A strict-correlation bound on the ground state of five electrons hopping on 7 sites of a triangular lattice

A finite lattice model has five spin-½ electrons, at most two per site. Along two unit vectors at 60°, the sites are A (3,0), B (1,1), C (2,1), D (1,2), E (2,2), F (1,3), G (0,4):

     A
  B C
   D E
    F
   G

The Coulomb pair energy 36/r is rounded to w = 36, 21, 18, 14, 10 at squared distances r² = 1, 3, 4, 7, 13. A pair on one site has w = 50. A neutralizing background, −(5/7)Σ_j w_ij, gives the rounded site energies v = A −121, B −140, C −164, D −166, E −156, F −151, G −116. With n_i counting the particles on site i, the Hamiltonian is Ĥ = T + Σ v_i n_i + W, where W is the total repulsion and T hops with amplitude −t = −5 along the bonds AC, BC, BD, CD, CE, DE, DF, EF, FG. E₀ is its lowest eigenvalue.

Bounds are rounded outwards (lower ones down, upper ones up). Gaps come from the printed numbers.

The pair energies are
   A  B  C  D  E  F  G
A 50 21 36 18 21 14 10
B    50 36 36 21 18 14
C       50 36 36 21 14
D          50 36 36 21
E             50 36 18
F                50 36
G                   50

Upper bounds. Without hopping, the best configuration (list of occupied sites) is ABDEG, with repulsion 21 + 18 + 21 + 10 + 36 + 21 + 14 + 36 + 21 + 18 = 216 and site energy −699, so E₀ ≤ −483. A trial vector from diagonalizing 735 states of least |S_z| gives E₀ ≤ −510.47, with ⟨n⟩ = A 0.81, B 0.73, C 0.76, D 0.62, E 0.53, F 0.94, G 0.61. Gaps are relative to the 27.47 that hopping gains.

Lower bounds. For any potential u, Ĥ = (T + Σ (v_i + u_i) n_i) + (W − Σ u_i n_i). The first part describes free fermions, and is at least the sum of its lowest filled levels, which are rounded down here. The second is classical, and is at least its minimum over the 266 configurations.
1. Take u = 0. The filled levels sum to −2·175.61 − 2·161.31 − 155.38 = −829.22. The classical minimum is 197, at ABEGG. So E₀ ≥ −632.22 (gap 443%).
2. Take u = −v, which leaves bare hopping. The filled levels sum to −2·15.27 − 2·5.89 − 1.38 = −43.70. The classical minimum is 216 − 699 = −483, at ABDEG. So E₀ ≥ −526.70 (gap 59%).
3. Take the mean field of the trial occupations, Σ_{j≠i} w_ij ⟨n_j⟩ + 25⟨n_i⟩, rounded and shifted: u = (3, 21, 43, 48, 39, 26, 0). The filled levels sum to −2·135.14 − 2·127.20 − 119.71 = −644.39. The classical minimum is 216 − 111 = 105, at ABDEG. So E₀ ≥ −539.39 (gap 105%).
4. Maximize over u, which is Kohn–Sham theory with the strictly correlated functional, and round: u = (6, 22.5, 49, 51, 40, 37.5, 0). The filled levels sum to −2·130.64 − 2·121.06 − 117.02 = −620.42. The classical minimum is 249 − 152.5 = 96.5, at ABCFF (tied with ABDEG and BCCFF). So E₀ ≥ −523.92 (gap 49%).

Before u is rounded, mixtures of the free ground states and of the classical minima share one density, A 0.64, B 1.00, C 0.76, D 0.60, E 0.60, F 0.80, G 0.60 (uncertified). The determinant of the filled levels is itself a trial state, with energy at most −500.6. The gap of 13.45 has two sources: the trial vector lies 4.12 above step 4's sum of levels and 9.33 above its classical minimum. Eight of the vector's likeliest configurations are
configuration | repulsion W | Σu | W − Σu above its minimum | probability
ABDEG | 216 | 119.5 | 0 | 0.083
ABCFF | 249 | 152.5 | 0 | 0.067
ACDFG | 242 | 143.5 | 2 | 0.056
ABCFG | 220 | 115 | 8.5 | 0.047
ABDFG | 224 | 117 | 10.5 | 0.042
ABDEF | 257 | 157 | 3.5 | 0.039
ACDEG | 246 | 146 | 3.5 | 0.036
ABEFG | 209 | 106 | 6.5 | 0.035

Changing the hopping, with u optimized anew and each gap relative to that hopping's gain:
t | E₀ ≥, with u = 0 | E₀ ≥, best u | E₀ ≤ | gap
1 | −619.8 | −489.89 | −484.45 | 375%
2 | −621.7 | −498.27 | −488.78 | 164%
5 | −632.3 | −523.92 | −510.47 | 49%
8 | −647.7 | −549.67 | −534.97 | 28%
20 | −731.0 | −653.68 | −637.16 | 11%
80 | −1233.4 | −1177.35 | −1159.15 | 2.7%